Choosing moments to bound the energy of a 12-site piece of the triangular lattice in the extended Hubbard model

The sites, with one orbital each, lie on a triangular grid:

     1   2
   3   4   5   6
 7           8   9  10
  11              12

The 17 nearest-neighbour bonds are 1–2, 3–4–5–6, 8–9–10, 1–3, 1–4, 2–4, 2–5, 3–7, 5–8, 6–8, 6–9, 7–11, 9–12 and 10–12. The Hamiltonian is H = −t Σ hᵢⱼ + U Σ nᵢ↑nᵢ↓ + V Σ (nᵢ − 1)(nⱼ − 1), where hᵢⱼ = Σσ (c†ᵢσ cⱼσ + h.c.) hops along a bond. Here t = 1, U = 4 and V = 1 on the bonds, so energies are in units of t.

E₀ is the lowest energy of this finite lattice model with 14 electrons. Which of 11 families of constraints raise a lower bound on it most cheaply?

Bounds are rounded outwards (lower ones down, upper ones up). Unless stated otherwise, gaps and percentages come from the printed numbers.

The one-electron levels are −3.2457, −2.5988, −1.5650, −1.1615, −0.2055, 0.4902, 1 (three times), 1.3236, 1.8656 and 2.0972, so 14 free electrons leave an open shell, with two in the three orbitals at 1, at a total of −14.57. With the interaction, the best determinant found, which breaks spin symmetry with |n↑ − n↓| up to 0.71, gives E₀ ≤ −1.6002, and a Lanczos vector of spin 0 over 627,264 determinants gives E₀ ≤ −2.5627. Their difference, 0.9625, serves as the correlation energy.

A ground state makes the matrix ⟨A†B⟩ positive semidefinite for A, B in any list of operators, and has ⟨A†(Σnᵢ − 14)⟩ = 0, so the least ⟨H⟩ under these conditions is a lower bound. The first list has 1, cᵢσ, nᵢ, nᵢ↑nᵢ↓, cᵢ↑cᵢ↓, the spins Sᵢ and their adjoints. Averaging over spin rotations and the four permutations of the sites that preserve H leaves 347 unknown moments, and the bound is −7.4310. No state has the optimal moments found. They make site 4 empty, single and double with probabilities p₀ = 0.000, p₁ = 0.951 and p₂ = 0.049, for which Cauchy–Schwarz limits √(⟨h₁₄⟩² + ⟨h₂₄⟩² + ⟨h₃₄⟩² + ⟨h₄₅⟩²) to √(8p₁)(√p₀ + √p₂) = 0.61, yet they have √(0.487² + 0.433² + 0.990² + 1.003²) = 1.55.

At site 1 the equations of motion are
  [c₁↑, H] = −c₂↑ − c₃↑ − c₄↑ + 4n₁↓c₁↑ + φc₁↑,
  [n₁↓c₁↑, H] = 4n₁↓c₁↑ + φn₁↓c₁↑ − (n₁↓c₂↑ − S⁻₁c₂↓ + c†₂↓c₁↑c₁↓) − (n₁↓c₃↑ − S⁻₁c₃↓ + c†₃↓c₁↑c₁↓) − (n₁↓c₄↑ − S⁻₁c₄↓ + c†₄↓c₁↑c₁↓),
where φ = (n₂ − 1) + (n₃ − 1) + (n₄ − 1) is the potential of the other sites.
They suggest some of these 11 candidates, each taken together with adjoints, spin-rotated images and i ↔ j:
- Hubbard operators: nᵢ↓cᵢ↑ on the 12 sites
- spin-flip hops: c†ᵢ↑cⱼ↓ on the 17 bonds
- singlet pairs: cᵢ↑cⱼ↓ − cᵢ↓cⱼ↑ on the 17 bonds
- spin-dressed electrons: Sᶻᵢcⱼ↑ + S⁻ᵢcⱼ↓ on the 17 bonds
- charge-dressed electrons: nᵢcⱼ↑ on the 17 bonds
- pair-dressed holes: c†ⱼ↓cᵢ↑cᵢ↓ on the 17 bonds
- spin-3/2 operators: S⁺ᵢcⱼ↓ on the 17 bonds
- spin twists: Sᵢ×Sⱼ on the 17 bonds
- distant spin dressings: Sᶻᵢcₖ↑ + S⁻ᵢcₖ↓ on the 15 pairs i, k two bonds apart
- two-site density matrices: ρ ⪰ 0 on the 17 bonds
- three-site density matrices: ρ ⪰ 0 on the 24 connected triples

Each round tries every candidate left. The table gives the share of the remaining gap that it closes, and in brackets the moments that it adds. Of those that close at least 2% and a third of the round's largest share, the best per added moment is kept. A row ends when its family is kept, and too large means over 3500 moments. Nothing tried in round 6 reaches 2%, so we stop there. Figures for sets whose bounds aren't printed use unrounded values.

candidate | round 1 | round 2 | round 3 | round 4 | round 5 | round 6
Hubbard operators | 41% (139) | 47% (99)
spin-flip hops | 0.2% (311) | 4% (285) | 0.1% (285) | 0.2% (270) | 0.4% (219) | 0% (192)
singlet pairs | 12% (238) | 7% (212) | 0% (212) | 0% (212) | 0.2% (185) | 0.4% (146)
spin-dressed electrons | 0% (564) | 14% (524) | 17% (713) | 47% (1155)
charge-dressed electrons | 25% (551) | 15% (511) | 48% (700)
pair-dressed holes | 16% (526) | 6% (500) | 2% (716) | 18% (1155) | too large | too large
spin-3/2 operators | 0% (411) | 1% (383) | 0% (383) | 0% (356) | 1% (217) | 0% (217)
spin twists | 0% (73) | 1% (73) | 0% (73) | 0% (73) | 0% (73) | 0% (46)
distant spin dressings | 0% (392) | 1% (392) | 3% (530) | 8% (976) | too large | too large
two-site density matrices | 26% (40)
three-site density matrices | 60% (1216) | 46% (1176) | 42% (1146) | 30% (951) | 26% (750)

round | added | moments | largest block | seconds for the kept set | E₀ ≥ | gap/correlation energy
1 | two-site density matrices | 387 | 20 | 0.2 | −6.1891 | 377%
2 | Hubbard operators | 486 | 20 | 0.3 | −4.4846 | 200%
3 | charge-dressed electrons | 1186 | 46 | 1.6 | −3.5614 | 104%
4 | spin-dressed electrons | 2341 | 72 | 5.6 | −3.0950 | 55%
5 | three-site density matrices | 3091 | 72 | 16 | −2.9559 | 41%

The spin-dressed electrons work together with the two-site density matrices: they raise the bound by under 0.001 in round 1, but by 0.524 in round 2. Leaving one family out of the final set multiplies its gap by 1.00 (two-site density matrices), 2.8 (Hubbard operators), 2.1 (charge-dressed electrons), 1.79 (spin-dressed electrons) and 1.35 (three-site density matrices).

Here are some uncertified moments of the optima found, beside the symmetry-averaged trial state's. Spin correlations are left out where the energy needn't fix them yet.

moment | round 1 | round 2 | round 5 | trial state
⟨n₁⟩ | 1.175 | 1.182 | 1.175 | 1.205
⟨n₂⟩ | 1.162 | 1.174 | 1.176 | 1.183
⟨n₃⟩ | 1.156 | 1.205 | 1.213 | 1.224
⟨n₄⟩ | 1.004 | 1.057 | 1.066 | 1.031
⟨n₅⟩ | 1.117 | 1.139 | 1.122 | 1.134
⟨n₁↑n₁↓⟩ | 0.190 | 0.245 | 0.235 | 0.268
⟨n₂↑n₂↓⟩ | 0.180 | 0.237 | 0.236 | 0.248
⟨n₃↑n₃↓⟩ | 0.178 | 0.305 | 0.304 | 0.312
⟨n₄↑n₄↓⟩ | 0.056 | 0.157 | 0.186 | 0.179
⟨n₅↑n₅↓⟩ | 0.138 | 0.241 | 0.227 | 0.235
⟨h₁₂⟩ | 0.907 | 1.026 | 0.975 | 1.091
⟨h₁₃⟩ | 0.820 | 0.750 | 0.769 | 0.756
⟨h₁₄⟩ | 0.609 | 0.473 | 0.380 | 0.274
⟨h₂₄⟩ | 0.660 | 0.540 | 0.494 | 0.513
⟨h₂₅⟩ | 0.807 | 0.747 | 0.687 | 0.538
⟨S₁·S₂⟩ | – | – | −0.237 | −0.264
⟨S₁·S₃⟩ | – | – | −0.074 | −0.060
⟨S₁·S₄⟩ | – | – | 0.001 | 0.028
⟨S₂·S₄⟩ | – | – | −0.011 | −0.005

The mean occupations per one-electron orbital, each rounded on its own, are:

level | round 1 | round 2 | round 5 | trial state
−3.2457 | 1.996 | 1.993 | 1.971 | 1.963
−2.5988 | 1.996 | 1.990 | 1.968 | 1.968
−1.5650 | 1.997 | 1.971 | 1.937 | 1.932
−1.1615 | 1.992 | 1.970 | 1.909 | 1.893
−0.2055 | 1.991 | 1.928 | 1.806 | 1.833
0.4902 | 1.960 | 1.585 | 1.463 | 1.571
1.0000 | 0.675 | 0.730 | 0.806 | 0.786
1.3236 | 0.012 | 0.251 | 0.305 | 0.231
1.8656 | 0.021 | 0.057 | 0.120 | 0.129
2.0972 | 0.010 | 0.063 | 0.102 | 0.124

With the multipliers checked in interval arithmetic, the families kept give −2.9559 ≤ E₀ ≤ −2.5627. For other values of V, here is the bracket with the first list and Hubbard operators, and the share of it that one more family closes.

V | 0 | 0.5 | 2 | 4
E₀ ≤ | −1.668 | −2.055 | −4.110 | −16.516
E₀ ≥ | −3.525 | −4.393 | −8.519 | −20.986
spin-flip hops | 0% | 0% | <0.1% | 0.2%
singlet pairs | 0.2% | 1% | 1% | 2%
spin-dressed electrons | 72% | 48% | 8% | 5%
charge-dressed electrons | 32% | 48% | 67% | 77%
pair-dressed holes | 6% | 7% | 5% | 4%
spin-3/2 operators | 0% | 0% | 0% | 0%
spin twists | 0% | 0% | 0% | 0%
distant spin dressings | 11% | 6% | 1% | 2%
two-site density matrices | 37% | 40% | 22% | 11%
three-site density matrices | 58% | 62% | 49% | 64%